Heat-bath dynamics of an Ising chain with a three-spin coupling

Each site of an infinite chain has a spin + or −. A configuration's weight has a factor 3/2 for each triple of consecutive spins whose product is + and 2 for each pair of equal neighbours. At rate 1 each site is redrawn given all the others. Bound the generator's gap Δ in equilibrium.

All bounds are rounded outwards (lower ones down, upper ones up), and net rates are rounded down. The percentage width comes from the printed bounds, as does the percentage after “at least”, which is rounded down.

Minus the generator is H = Σhᵢ, with projectors hᵢ = 1 − (conditional average over site i). In each context, with a dot for that site, the odds of +:− are
27:2 in ++·++
6:1 in ++·+− −+·++
2:3 in ++·−+ +−·++ −+·−− −−·+−
3:2 in ++·−− −−·++
8:27 in +−·+− −+·−+
1:6 in +−·−+
3:8 in +−·−− −−·−+
8:3 in −+·+−
27:32 in −−·−−

Path coupling gives Δ ≥ κ if a one-site difference between two copies always heals faster, by κ, than it spreads. It spreads to a neighbour at the difference of that neighbour's two flip rates. The worst contexts, one for each net rate:
context | healing rate | spreading rates at offsets −2,−1,1,2 | net
+−++·+++− | 1 | 6/35, 22/35, 77/145, 10/77 | −0.461
−+++·++−− | 1 | 10/77, 77/145, 22/35, 1/5 | −0.490
+−++·++−+ | 1 | 6/35, 22/35, 22/35, 6/35 | −3/5
+−++·++−− | 1 | 6/35, 22/35, 22/35, 1/5 | −22/35
−−++·++−− | 1 | 1/5, 22/35, 22/35, 1/5 | −23/35
So it fails.

H² is H plus anticommutators, and only nearby ones can be negative. They obey {hᵢ,hⱼ} ≥ −c(hᵢ + hⱼ), with c the largest canonical correlation below 1 between the two sites, given the rest. The leading cases at each distance, one for each nonzero value:
context | joint weights | c²
++··++ | [[27,2], [2,3]] | 77²/(29·5·29·5) = 5929/21025
++··+− | [[108,18], [8,27]] | 2772²/(126·35·116·45) = 242/725
++··−+ | [[6,9], [1,6]] | 27²/(15·7·7·15) = 81/1225
++··−− | [[18,12], [3,8]] | 108²/(30·11·21·20) = 162/1925
−+··+− | [[48,8], [8,27]] | 1232²/(56·35·56·35) = 484/1225
−+··−− | [[24,16], [9,24]] | 432²/(40·33·33·40) = 324/3025
−−··−− | [[18,27], [27,32]] | 153²/(45·59·45·59) = 289/87025
++·−·++ | [[2,3], [3,2]] | 5²/(5·5·5·5) = 1/25
++·−·+− | [[8,27], [12,18]] | 180²/(35·30·20·45) = 6/175
++·−·−+ | [[2,12], [3,8]] | 20²/(14·11·5·20) = 2/77
++·−·−− | [[18,48], [27,32]] | 720²/(66·59·45·80) = 24/649
+−·+·−+ | [[16,24], [24,81]] | 720²/(40·105·40·105) = 36/1225
−+·−·−− | [[24,64], [81,96]] | 2880²/(88·177·105·160) = 0.0317
−−·−·−− | [[81,216], [216,256]] | 25920²/(297·472·297·472) = 0.0342
So c ≤ 22/35 and 1/5 at distances 1 and 2: H² ≥ (1 − 2Σc)H has coefficient −23/35 and fails.

The transfer matrix on ++, +−, −+, −− is [[6,2,0,0], [0,0,2,6], [4,3,0,0], [0,0,3,4]]/2. From 4x⁴ − 20x³ + 18x² − 5x + 25 = 0 its top eigenvalue is 3.782, with left vector (1, 0.4195, 0.3910, 0.7062) and right (1, 0.7820, 0.8390, 0.7062). Unrounded, these give P(+++) = 0.36812, P(++−) = 0.09596, P(+−+) = 0.04319, P(+−−) = 0.10905, P(−++) = 0.09596, P(−+−) = 0.05628, P(−−+) = 0.10905, P(−−−) = 0.12239.

Upper bounds. A test function Σₓe^(ikx)uₓ gives Δ ≤ f/S, its Dirichlet form over its variance, per site. Below, [w] is 1 where the string w occurs and 0 elsewhere. For u = [++] at k = 0, f sums probability × rate × |change|² over one direction of each move that contributes: ++(−→+)++ 0.01716 × 27/29 × 4; ++(−→+)+− 0.01006 × 6/7 × 4; ++(−→+)−+ 0.03239 × 2/5 × 1; ++(−→+)−− 0.03635 × 3/5 × 1; −+(−→+)++ 0.01006 × 6/7 × 4; −+(−→+)+− 0.005902 × 8/11 × 4; −+(−→+)−+ 0.01900 × 8/35 × 1; −+(−→+)−− 0.02132 × 2/5 × 1; +−(−→+)++ 0.03239 × 2/5 × 1; +−(−→+)+− 0.01900 × 8/35 × 1; −−(−→+)++ 0.03635 × 3/5 × 1; −−(−→+)+− 0.02132 × 2/5 × 1. S is the Fourier sum of the covariances at all distances, and both come from unrounded values. The best few distinct bounds from each length of string, with k the best multiple of π/2 or π/3 for each u:
u | mean | covariance at distance 0, 1, … | k | S | f | Δ ≤
spin | 0.233 | 0.946, 0.337, 0.126 | 0 | 2.14 | 0.676 | 0.316
[++] | 0.464 | 0.249, 0.153, 0.0766 | 0 | 0.836 | 0.245 | 0.294
[−−] | 0.231 | 0.178, 0.0688, 0.0112 | 0 | 0.3755 | 0.2400 | 0.640
[+++] | 0.368 | 0.233, 0.156, 0.0961 | 0 | 0.915 | 0.287 | 0.314
[+−−] | 0.109 | 0.0972, −0.0119, −0.0119 | 0 | 0.0524 | 0.0541 | 1.04
[++++] | 0.292 | 0.207, 0.146, 0.0985, 0.0605 | 0 | 0.9287 | 0.3242 | 0.350
Optimizing u on 3, 4, 5, 7, 9 sites (4, 8, 16, 64, 256 parameters, 0.6 s) gives Δ ≤ 0.2693, 0.2683, 0.2681, 0.2680, 0.2680 at k = 0.

Lower bounds. Let εₘ be the least nonzero level of m consecutive terms with the worst fixed boundary. Terms more than 2 apart commute, so their products are ≥ 0, and ‖h‖ ≤ 1. Squaring the block and adding its translates, as Knabe did, then gives Δ ≥ (mεₘ − 2²)/(m − 2), which no length below makes positive. A semidefinite program also finds a γ for which H² − γH splits into positive m-term pieces and positive distant products, so Δ ≥ γ.
m | largest matrix | εₘ ≥ | that boundary | unknowns in the program | γ | seconds
3 | 8 | 0.3404 | −+…+− | 96 | 0.256 | 0.1
4 | 16 | 0.3247 | −+…+− | 448 | 0.2644 | 0.2
5 | 32 | 0.3107 | −+…+− | 1920 | 0.2665 | 3
6 | 64 | 0.3021 | −+…+− | – | not run | 0.06
7 | 128 | 0.2963 | −+…+− | – | not run | 0.2
8 | 256 | 0.2915 | ++…++ | – | not run | 0.8

So 0.2665 ≤ Δ ≤ 0.2680, a width of 0.56% of the upper bound. The level ε₈ exceeds Δ by at least 8.7%.